The 5dσ level of BeLi⁶⁺ at R = 10 bohr

An electron in ℝ³ has H = −½Δ − 4/r_A − 3/r_B in atomic units, with A and B fixed 10 apart. In ξ = (r_A+r_B)/10 and η = (r_B−r_A)/10, 5dσ has axial angular momentum m = 0, 2 nodes in ξ and 2 nodes in η. We enclose the 5dσ eigenvalue E.

Bounds are rounded outwards (lower ones down, upper ones up). Gaps and percentages come from the printed numbers, unless stated otherwise.

At R = 0 the level is the 5d state of charge 7, at −49/50. 3sσ, 4pσ and 5dσ never cross, so at large R they end at −8/9 (n = 3 on A), −1/2 (n = 3 on B) and −1/2 (n = 4 on A) (in a tie B's state is lower, as it feels the larger neighbour), 5dσ with parabolic numbers n₁ = 2, n₂ = 1.

With E = −(1/50)p², 2r_Ar_B(H−E) splits into
X = −∂(ξ²−1)∂ + p²(ξ²−1) − 70ξ on ξ > 1 and Y = −∂(1−η²)∂ + p²(1−η²) − 10η on |η| < 1.
Let α be X's third eigenvalue, and β Y's third. Both grow with p, and they cancel at the p of 5dσ. So any p and λ with α ≥ λ ≥ −β prove E ≥ −(1/50)p², and the reverse inequalities prove the reverse.

For a lower bound take p = 6.2 and λ = −23.5, and put ν = 70/2p = 175/31 and x = 12.4(ξ−1). Expand in Laguerre functions, f = e^(−x/2) Σ cₖLₖ(x). X is the diagonal 24.8(k+1/2) − ν(ν−1) − 70, plus D†D with D = x d/dx + x/2 − 144/31. D†D is a sum of squares that link neighbouring k. Dropping the squares that reach k ≥ 4 can only lower X + 23.5. It leaves a diagonal tail ≥ 38.8 and this form, exact in the proof and rounded here:
−60.32c₀² − 35.52c₁² − 10.72c₂² + 14.08c₃² + (4.645c₀ + c₁)² + (3.645c₁ + 2c₂)² + (2.645c₂ + 3c₃)².
Gaussian elimination, here and below on the exact form, gives the pivots −38.7 (c₀), −20.7 (c₁), 2.84 (c₂), 0.939 (c₃). Each negative one counts an eigenvalue under λ, and with 2 negative pivots, α ≥ −23.5.

On series Σ (2l+1)uₗPₗ(η) of Legendre polynomials, Y − 23.5 has the form Σ [(2l+1)(l²+l−33.5)uₗ² + 10(l+1)(uₗ−uₗ₊₁)² + 38.44(l+1)(l+2)(uₗ−uₗ₊₂)²/(2l+3)]. Dropping the squares that reach l ≥ 8 leaves a tail ≥ 38.5 and this symmetric 8×8 band matrix:
l | diagonal | to l+1 | to l+2 | pivot
0 | 2.127 | −10 | −25.63 | 2.13
1 | −18.37 | −20 | −46.13 | −65.4
2 | 4.024 | −30 | −65.90 | −2.91
3 | 51.05 | −40 | −85.42 | 1726
4 | 139.2 | −50 | −104.8 | 138
5 | 281.1 | −60 | −124.2 | 155
6 | 345.3 | −70 | – | 104
7 | 531.7 | – | – | 62.5
With 2 negative pivots, β ≥ 23.5 and E ≥ −(1/50)(6.2)² ≥ −0.769.

For an upper bound keep every square, but set the coefficients with k ≥ 4 or l ≥ 8 to zero, which can only raise α and β. At p = 6.12, λ = −24 and ν = 875/153, X + 24 gives
−60.75c₀² − 36.27c₁² − 11.79c₂² + 12.69c₃² + (4.719c₀ + c₁)² + (3.719c₁ + 2c₂)² + (2.719c₂ + 3c₃)² + (1.719c₃)²,
with pivots −38.5 (c₀), −20.9 (c₁), 2.26 (c₂), −4.82 (c₃), so α < −24. Y − 24 gives Σ [(2l+1)(l²+l−34)uₗ² + 10(l+1)(uₗ−uₗ₊₁)² + 37.4544(l+1)(l+2)(uₗ−uₗ₊₂)²/(2l+3)]:
l | diagonal | to l+1 | to l+2 | pivot
0 | 0.9696 | −10 | −24.97 | 0.970
1 | −21.05 | −20 | −44.95 | −124
2 | −0.8229 | −30 | −64.21 | −23.7
3 | 44.18 | −40 | −83.23 | 270
4 | 130.4 | −50 | −102.1 | 107
5 | 270.2 | −60 | −121.0 | 107
6 | 476.0 | −70 | – | 89.1
7 | 759.6 | – | – | −189
With 3 negative pivots, β < 24 and E < −0.749.

Keeping N Laguerre and L Legendre terms, and tuning p, gives these bounds on E. The spreads are the distances between the two bounds on α, and on β, at the true p.
N | L | α spread | β spread | lower | upper | gap/(−E) | time
0 | 0 | – | – | −1.50 | none | – | 6 ms
4 | 4 | 0.3 | 20 | −0.966 | −0.672 | 39% | 7 ms
4 | 6 | 0.3 | 6 | −0.813 | −0.738 | 9.9% | 8 ms
4 | 8 | 0.3 | 0.8 | −0.767 | −0.754 | 1.7% | 8 ms
5 | 10 | 0.0007 | 0.02 | −0.75634 | −0.75609 | 0.033% | 10 ms
5 | 12 | 0.0007 | 0.0002 | −0.756128 | −0.756117 | 0.0015% | 9 ms
6 | 14 | 2×10⁻⁷ | 1×10⁻⁶ | −0.756119664 | −0.756119649 | 2.0×10⁻⁶% | 9 ms
The first row, with no squares, solves 10p + 35/p − 1225/p² = 74. With long cuts but one whole group of squares omitted, the bound is −1.07 without p²(1−η²) (42% too low), −0.875 without D†D (16% too low) and −0.799 without 10(1−η) (5.7% too low).

Uncertified, the eigenfunctions of X and Y for 5dσ have ⟨ξ⟩ = 1.445, ⟨ξ²⟩ = 2.221, ⟨η⟩ = 0.707 and ⟨η²⟩ = 0.544. So ⟨1/r_A⟩ = (1/5)(1.445 + 0.707)/(2.221 − 0.544) = 0.257, ⟨1/r_B⟩ = (1/5)(1.445 − 0.707)/(2.221 − 0.544) = 0.0880. Their unrounded values give ⟨−½Δ⟩ = 0.535 and, by the virial theorem, dE/dR = 0.022.

Changing B's charge at R = 10, cuts that reach a gap of 0.01% before rounding give:
Z_B | p | N | L | E
0 | 4.0 | 5 | 12 | [−0.32001, −0.31999]
0.75 | 4.4 | 5 | 12 | [−0.38639, −0.38638]
1.5 | 4.8 | 5 | 12 | [−0.45733, −0.45730]
2.25 | 5.4 | 5 | 9 | [−0.57565, −0.57560]
3 | 6.1 | 5 | 11 | [−0.75615, −0.75611]
3.75 | 6.4 | 5 | 11 | [−0.82309, −0.82303]